Two strictly correlated electrons in an exponential cloud with an exponential core

In continuous three-dimensional space, two electrons have a density ρ that is the sum of a part ∝ exp(−2r), holding 1.5, and a part ∝ exp(−2r/3), holding 0.5. Pairs at distance d repel with w = 1/d. V is the least mean repulsion of any plan, a joint distribution of the two positions with density ρ.

Bounds on the repulsion are rounded outwards (lower ones down, upper ones up). Percentages come from the printed numbers, and the most that a wavefunction can save is rounded up.

The distance is at most r₁ + r₂, with equality on opposite sides of the centre. Its mean is therefore at most ∫rρ = 1.5·1.5 + 0.5·4.5 = 4.5, and as w is falling and convex, V ≥ w(∫rρ) ≥ 0.222. Placing the second electron at −r₁ gives V ≤ ∫ρ/(4r) ≤ 0.417. Convexity also makes it best to match small radii with large ones, since swapping partners brings two distances closer together whenever one pair has both larger radii. With N(r) the mean number within r, the optimal plan has N(r₁) = t and N(r₂) = 2 − t, for t uniform in (0, 1). The two radii meet at r = 1.63.

To bound its energy, cut t into K equal slices. Since w is convex, a pair's mean repulsion in a slice is at least w at its mean distance (Jensen), and at most the chord of w there, drawn across all distances that the positions' ranges allow (w at the least, if they are unbounded). For K = 5, with the chords from unrounded radii:
t | inner radius | outer radius | mean distance | repulsion ≥ | ≤
0 to 0.2 | 0 to 0.623 | 4.75 to ∞ | 0.4353 + 7.036 | 0.1338 | 0.2107
0.2 to 0.4 | 0.623 to 0.881 | 3.15 to 4.75 | 0.7559 + 3.827 | 0.2182 | 0.2270
0.4 to 0.6 | 0.881 to 1.12 | 2.41 to 3.15 | 0.99975 + 2.7444 | 0.2670 | 0.2716
0.6 to 0.8 | 1.12 to 1.36 | 1.97 to 2.41 | 1.23803 + 2.17613 | 0.2928 | 0.2960
0.8 to 1 | 1.36 to 1.63 | 1.63 to 1.97 | 1.4944 + 1.7932 | 0.3041 | 0.3068

Averaging over the slices, with the last upper bound standing for V in gap/V:
K | V ≥ | V ≤ | gap/V | time
1 | 0.222 | 0.612 | 159% | <0.01 s
2 | 0.236 | 0.340 | 42% | <0.01 s
5 | 0.24318 | 0.26242 | 7.8% | 0.01 s
20 | 0.24496 | 0.24677 | 0.74% | 0.03 s
100 | 0.245145 | 0.245306 | 0.066% | 0.1 s
500 | 0.2451607 | 0.2451787 | 0.0073% | 0.7 s

The dual certificate is the Kantorovich potential u, with u′(r) = w′(r + f), where f is the partner's radius, and u(∞) = 0. Then u(r₁) + u(r₂) − w(d) is greatest on the plan, where it equals 0.475, so V = ∫ρu − 0.475. Uncertified values:
r | N(r) | f | w(r + f) | u(r) | u(f)
0.19 | 0.010 | 11.2 | 0.088 | 0.474 | 0.089
0.34 | 0.048 | 8.05 | 0.119 | 0.473 | 0.122
0.55 | 0.153 | 5.42 | 0.168 | 0.468 | 0.174
0.76 | 0.302 | 3.75 | 0.222 | 0.460 | 0.236
0.94 | 0.449 | 2.92 | 0.259 | 0.450 | 0.284
1.1 | 0.585 | 2.46 | 0.281 | 0.438 | 0.318
1.3 | 0.751 | 2.06 | 0.298 | 0.421 | 0.351
1.5 | 0.905 | 1.78 | 0.305 | 0.403 | 0.377
1.7 | 1.044 | 1.57 | 0.306 | 0.384 | 0.397
2.2 | 1.314 | 1.22 | 0.292 | 0.339 | 0.428
3.1 | 1.590 | 0.893 | 0.250 | 0.273 | 0.453
5.5 | 1.853 | 0.542 | 0.166 | 0.172 | 0.469

Two independent electrons with this density would repel by half the Hartree energy, 0.4759. Keeping one inside r = 1.63 and one outside, at random angles, gives the outer one's ⟨1/r⟩ = 0.3609, which gains 50% of the possible saving. No wavefunction with this density can save more than 48.5% of the 0.4759.